Bottom of the lowest band, from local energies, in a hexagonal lattice with space group P6/mmm

A particle in the infinite continuum has H = −∇² + V, where

V = −4 C₁
C₁ = [cos x + cos y + cos(x − y)] cos z

The coordinates are the phases bᵢ·r of the cell's reciprocal basis, so ∇² = ∂x² + ∂x∂y + ∂y² + 1.5∂z², with energies in units of ħ²b₁²/2m. Reciprocal vectors G = (h, j, l) have integer entries, and |G|² = h² + hj + j² + 1.5l². Bound the least energy E₀, which is measured from V's mean.

Bounds are rounded outwards (lower ones down, upper ones up). Percentages come from the printed numbers.

Term by term, V ≥ v = −(4×3) = −12. To improve on E₀ ≥ −12, write H = (∇ + ∇S)†·(∇ + ∇S) + ε, with S real and periodic. Here ε = V + ∇²S − |∇S|² is the local energy of exp(−S). The first term is nonnegative and annihilates exp(−S), so min ε ≤ E₀ ≤ max ε (Barta).

Build S from C₁. Each symmetrized wave C below has −∇²C = tC, so its coefficient in ∇Cᵢ·∇Cⱼ is that in CᵢCⱼ times (tᵢ + tⱼ − t)/2.

wave | t | size at most
C₁ | 2.5 | 3
C₂ = cos x + cos y + cos(x − y) | 1 | 3
C₃ = cos(2x − y) + cos(x − 2y) + cos(x + y) | 3 | 3
C₄ = cos 2x + cos 2y + cos(2x − 2y) | 4 | 3
C₅ = cos 2z | 6 | 1
C₆ = [cos x + cos y + cos(x − y)] cos 2z | 7 | 3
C₇ = [cos(2x − y) + cos(x − 2y) + cos(x + y)] cos 2z | 9 | 3
C₈ = [cos 2x + cos 2y + cos(2x − 2y)] cos 2z | 10 | 3

C₁² = 3/4 + (1/2) C₂ + (1/2) C₃ + (1/4) C₄ + (3/4) C₅ + (1/2) C₆ + (1/2) C₇ + (1/4) C₈, so |∇C₁|² = 15/8 + C₂ + (1/2) C₃ + (1/8) C₄ − (3/8) C₅ − (1/2) C₆ − C₇ − (5/8) C₈

For S = s₁C₁, ε has mean −1.875 s₁², and its terms include C₁ times −4 − 2.5 s₁.

The coefficient −1.6 would make ∇²S cancel V. Tuned for a term-by-term estimate, S = −0.28 C₁ gives
ε = −0.147 − 3.3 C₁ − 0.0784 C₂ − 0.0392 C₃ − 0.0098 C₄ + 0.0294 C₅ + 0.0392 C₆ + 0.0784 C₇ + 0.049 C₈.
The waves add up to at most 10.812 in size, so E₀ ≥ −10.96.

Tuned for the true minimum, S = −0.59 C₁ gives
ε = −0.6526875 − 2.525 C₁ − 0.3481 C₂ − 0.17405 C₃ − 0.0435125 C₄ + 0.1305375 C₅ + 0.17405 C₆ + 0.3481 C₇ + 0.2175625 C₈.
At (0, 0, 0), ε ≈ −7.58, and subdivision proves −7.76 ≤ ε ≤ 7.6 everywhere.

Since min ε is concave in S, it can be maximized numerically, and then proved by subdivision. The listed waves join S in order of their terms' sizes in the last ε above. The shortfall is measured from the upper end of −6.005 ≤ E₀ ≤ −6.004, which Ritz's method and a Schur complement give in 864 fully symmetric functions (the ground state is positive, so it has that symmetry).

waves in S | rounded coefficient of C₁ | E₀ ≥ | relative shortfall | time
C₁ | −0.59 | −7.76 | 29% | 62 ms
+ C₂, C₇ | −0.80 | −6.26 | 4.3% | 1.4 s
+ C₃, C₆, C₈ | −0.78 | −6.16 | 2.6% | 0.5 s
+ C₄, C₅ | −0.77 | −6.16 | 2.6% (no gain) | 0.6 s

Add one wave to C₁ and optimize again, for six of the seven others. C₂ with a rounded coefficient of −0.42 gives E₀ ≥ −6.55 (removing 69% of the shortfall), C₃ with −0.14 gives −6.64 (64%), C₄ with −0.11 gives −6.68 (62%), C₆ with 0.047 gives −7.26 (28%), C₇ with 0.042 gives −7.36 (23%) and C₈ with 0.038 gives −7.40 (21%).

Second-order perturbation theory gives −4²×(3/4)/2.5 ≈ −4.800, which is provably too high, by about 20% of |E₀|.